Anticommutation bounds for the Ising–Dzyaloshinskii–Moriya model on a strip of 6 edge-sharing triangles

With Pauli matrices X, Y, Z on 8 sites, H is the sum of
3ZᵢZⱼ + XᵢYⱼ − YᵢXⱼ on i–j = 1–2, 1–3, 2–3, 2–4, 3–4, 3–5, 4–5, 4–6, 5–6, 5–7, 6–7, 6–8, 7–8
Bound its lowest eigenvalue E₀.

Bounds, including those on the stars' eigenvalues, are rounded outwards (lower ones down, upper ones up). Percentages come from the printed bounds.

The 39 terms alone give E₀ ≥ −13×3 − 26×1 = −65. If strings P anticommute in pairs, (Σ cP)² = Σ c². Split H into such groups, and add up their minima:
  3Z₁Z₂ − Y₂X₃ + X₂Y₄ ≥ −√11
  X₁Y₂ + 3Z₁Z₃ + X₂Y₃ ≥ −√11
  −Y₁X₂ + X₁Y₃ + 3Z₂Z₃ ≥ −√11
  −Y₁X₃ − Y₃X₄ + 3Z₃Z₅ ≥ −√11
  3Z₂Z₄ + X₄Y₅ − Y₄X₆ ≥ −√11
  −Y₂X₄ + X₃Y₄ + 3Z₄Z₅ ≥ −√11
  3Z₃Z₄ − Y₄X₅ + X₄Y₆ ≥ −√11
  X₃Y₅ + 3Z₅Z₆ + X₅Y₇ ≥ −√11
  −Y₃X₅ − Y₅X₆ + 3Z₅Z₇ ≥ −√11
  3Z₄Z₆ + X₅Y₆ + X₆Y₈ ≥ −√11
  −Y₅X₇ + X₆Y₇ + 3Z₇Z₈ ≥ −√11
  3Z₆Z₇ − Y₆X₈ + X₇Y₈ ≥ −√11
  −Y₆X₇ + 3Z₆Z₈ − Y₇X₈ ≥ −√11
So E₀ ≥ −13×√11 ≥ −43.117.

Or split H into stars, each with half of each of one site's bonds. Their lowest eigenvalues are at least −3.562 for {1,8}, −4.965 for {2,7} and −6.425 for {3,4,5,6}, so E₀ ≥ −42.754.

From above, take a stabilizer state with Z₁Z₂ = Z₁Z₃ = Z₂Z₄ = Z₃Z₅ = Z₄Z₆ = Z₅Z₇ = Z₆Z₈ = −1. Then Z₃Z₄ = Z₁Z₂·Z₁Z₃·Z₂Z₄ = −1, Z₅Z₆ = Z₁Z₂·Z₁Z₃·Z₂Z₄·Z₃Z₅·Z₄Z₆ = −1, Z₇Z₈ = Z₁Z₂·Z₁Z₃·Z₂Z₄·Z₃Z₅·Z₄Z₆·Z₅Z₇·Z₆Z₈ = −1, Z₂Z₃ = Z₁Z₂·Z₁Z₃ = +1 (frustrated), Z₄Z₅ = Z₁Z₂·Z₁Z₃·Z₂Z₄·Z₃Z₅ = +1 (frustrated) and Z₆Z₇ = Z₁Z₂·Z₁Z₃·Z₂Z₄·Z₃Z₅·Z₄Z₆·Z₅Z₇ = +1 (frustrated). The other 26 terms average 0, as each anticommutes with one of these (X₁Y₂ with Z₁Z₃, Y₁X₂ with Z₁Z₃, X₁Y₃ with Z₁Z₂, Y₁X₃ with Z₁Z₂, X₂Y₃ with Z₁Z₂, Y₂X₃ with Z₁Z₂, X₂Y₄ with Z₁Z₂, Y₂X₄ with Z₁Z₂, …). So E₀ ≤ −10×3 + 3×3 = −21.

Diagonalization certifies −26.91383 ≤ E₀ ≤ −26.91382. Relative to that upper bound, the groups are 60% off, the stars 59% and the stabilizer state 22%. A moment bound minimizes ⟨H⟩ requiring only ⟨O†O⟩ ≥ 0, for O in the span of 1 and:
  the 24 single Paulis (140 moments after symmetry): E₀ ≥ −44.847, 67% off
  the 39 terms, knowing only which anticommute (Lovász): E₀ ≥ −42.402, 58% off
  the terms, with their true products (491 moments, 0.1 s): E₀ ≥ −28.759, 6.9% off
  + all strings on a site or bond (1821 moments, 2 s): E₀ ≥ −27.477, 2.1% off
  + products of touching terms (4986 moments, 35 s): E₀ ≥ −26.9139, <0.001% off

Uncertified means of each type of term:
term | Lovász | last relaxation | a ground state
ZZ | −0.920 | −0.405 | −0.405
XY | −0.251 | −0.428 | −0.428
YX | 0.251 | 0.428 | 0.428